The best order of 9 unequal ions in a linear harmonic trap

9 classical particles move on the x axis: 6 of kind A (charge q = 1, trap energy 0.5x²) and 3 of kind B (charge q = 2, trap energy 0.5x²). A pair at distance r adds qq′/r. Find the order in the ground state, and enclose its energy E₀.

Bounds, including the cost of other orders, are rounded outwards (lower ones down, upper ones up), and the closest rival's energy down and its slack up. Percentages come from the printed bounds.

Clusters first. Write each trap energy as kx²/2. The k total 9, so Lagrange's identity bounds the trap energy below by Σ_pairs kk′r²/18, and each pair can be minimized alone.
pair | number | energy | best r | minimum
AA | 15 | (1/18)r² + 1/r | 2.08 | 0.7211
AB | 18 | (1/18)r² + 2/r | 2.621 | 1.1447
BB | 3 | (1/18)r² + 4/r | 3.302 | 1.8171
So E₀ ≥ 36.87. The sum of a triple's three such pair energies has the minimum (certified as below) AAA 2.414 (×20), AAB 3.263 (×45), BAB 4.327 (×18), BBB 6.082 (×1). Each pair lies in 7 triples, and dividing the total by 7 gives E₀ ≥ 39.86. The 126 clusters of 4, divided by 21, give 42.17. The 126 clusters of 5, divided by 35, give 44.09.

In a fixed order each pair energy is convex in x′ − x, so it lies above its tangent at trial positions, a constant force qq′/r². The particles then decouple. With G the net force on one from the others, minimizing kx²/2 − Gx gives E ≥ E_trial − Σ (kx − G)²/(2k) for that whole order. Take BAAAAAABB at −3.13, −1.97, −1.29, −0.67, −0.08, 0.52, 1.15, 2.07, 3.41. For each later particle, a row gives the distance, the pair energy and the force on that particle.
B₁ | 1.16, 1.724, 1.4863 | 1.84, 1.087, 0.5907 | 2.46, 0.813, 0.3305 | 3.05, 0.656, 0.215 | 3.65, 0.548, 0.1501 | 4.28, 0.467, 0.1092 | 5.2, 0.769, 0.1479 | 6.54, 0.612, 0.0935
A₂ | 0.68, 1.471, 2.1626 | 1.3, 0.769, 0.5917 | 1.89, 0.529, 0.2799 | 2.49, 0.402, 0.1613 | 3.12, 0.321, 0.1027 | 4.04, 0.495, 0.1225 | 5.38, 0.372, 0.0691
A₃ | 0.62, 1.613, 2.6015 | 1.21, 0.826, 0.683 | 1.81, 0.552, 0.3052 | 2.44, 0.41, 0.168 | 3.36, 0.595, 0.1772 | 4.7, 0.426, 0.0905
A₄ | 0.59, 1.695, 2.8727 | 1.19, 0.84, 0.7062 | 1.82, 0.549, 0.3019 | 2.74, 0.73, 0.2664 | 4.08, 0.49, 0.1201
A₅ | 0.6, 1.667, 2.7778 | 1.23, 0.813, 0.661 | 2.15, 0.93, 0.4327 | 3.49, 0.573, 0.1642
A₆ | 0.63, 1.587, 2.5195 | 1.55, 1.29, 0.8325 | 2.89, 0.692, 0.2395
A₇ | 0.92, 2.174, 2.3629 | 2.26, 0.885, 0.3916
B₈ | 1.34, 2.985, 2.2277
particle | G | kx | slack
B₁ | −3.1232 | −3.13 | 2.3×10⁻⁵
A₂ | −2.0035 | −1.97 | 0.00056
A₃ | −1.2721 | −1.29 | 0.00016
A₄ | −0.7436 | −0.67 | 0.0027
A₅ | 0.0149 | −0.08 | 0.0045
A₆ | 0.5091 | 0.52 | 5.9×10⁻⁵
A₇ | 1.1078 | 1.15 | 0.00089
B₈ | 2.1144 | 2.07 | 0.00099
B₉ | 3.3962 | 3.41 | 9.5×10⁻⁵
The rows' pair energies sum to 6.676 + 4.359 + 4.422 + 4.304 + 3.983 + 3.569 + 3.059 + 2.985, and the trap adds 16.652. The minimum for BAAAAAABB is therefore in [49.999, 50.010].

trial for BAAAAAABB | lower | upper | gap/E₀
equal spacing 0.8 from −3.2, matched to the equilibrium | 20 | 53 | 66%
equilibrium rounded to 0.1 | 49.46 | 50.05 | 1.2%
equilibrium rounded to 0.01 | 49.999 | 50.010 | 0.022%
equilibrium rounded to 0.001 | 50.00851 | 50.00877 | 0.00052%
Measured from the final upper bound, the cluster bounds leave 26%, 20%, 16% and 12%.

The closest rival, BAAAAABAB, taken at −3.16, −2, −1.32, −0.7, −0.11, 0.49, 1.32, 2.16, 3.32, has the unbalanced forces 0.022, −0.019, 0.021, −0.091, 0.041, 0.099, −0.115, 0.074, −0.031, so it can't go below its energy less its slack, 50.802 − 0.021 = 50.781. Certifying all 44 orders (up to reflection) at their equilibria, in interval arithmetic, took 0.09 s. The table has the lowest 14 and the highest two.
rank | order | spacings | E, at least
1 | BAAAAAABB | 1.16, 0.68, 0.62, 0.60, 0.60, 0.63, 0.92, 1.34 | 50.00876
2 | BAAAAABAB | 1.16, 0.68, 0.62, 0.60, 0.60, 0.82, 0.85, 1.15 | 50.801
3 | BAAAABAAB | 1.15, 0.68, 0.62, 0.60, 0.78, 0.78, 0.68, 1.15 | 51.23
4 | BAAABAAAB | 1.15, 0.68, 0.62, 0.77, 0.77, 0.62, 0.68, 1.15 | 51.37
5 | ABAAAAABB | 0.93, 0.91, 0.63, 0.60, 0.60, 0.63, 0.92, 1.33 | 51.50
6 | ABAAAABAB | 0.93, 0.91, 0.62, 0.60, 0.60, 0.82, 0.84, 1.15 | 52.31
7 | AABAAAABB | 0.77, 0.82, 0.82, 0.60, 0.60, 0.63, 0.92, 1.33 | 52.40
8 | ABBAAAAAB | 0.91, 1.10, 0.82, 0.60, 0.59, 0.62, 0.68, 1.15 | 52.42
9 | ABAAABAAB | 0.93, 0.91, 0.62, 0.60, 0.78, 0.78, 0.68, 1.15 | 52.76
10 | AAAAAABBB | 0.78, 0.66, 0.61, 0.59, 0.60, 0.82, 1.11, 1.31 | 52.76
11 | ABABAAAAB | 0.92, 0.91, 0.79, 0.78, 0.60, 0.61, 0.68, 1.15 | 52.80
12 | AAABAAABB | 0.77, 0.66, 0.77, 0.78, 0.60, 0.63, 0.92, 1.33 | 52.91
13 | ABAABAAAB | 0.92, 0.91, 0.63, 0.77, 0.76, 0.62, 0.68, 1.15 | 52.91
14 | AAAAABABB | 0.77, 0.66, 0.61, 0.59, 0.77, 0.80, 0.93, 1.32 | 53.08
43 | AAAABBBAA | 0.76, 0.65, 0.60, 0.75, 0.97, 1.00, 0.79, 0.75 | 57.19
44 | AAABBBAAA | 0.76, 0.64, 0.75, 0.97, 0.97, 0.75, 0.64, 0.76 | 57.66
The first equilibrium's energy is at most 50.00877. So 50.00876 ≤ E₀ ≤ 50.00877, and the ground state is BAAAAAABB. Any inequivalent order costs at least 0.79 more, about 1.6% of E₀.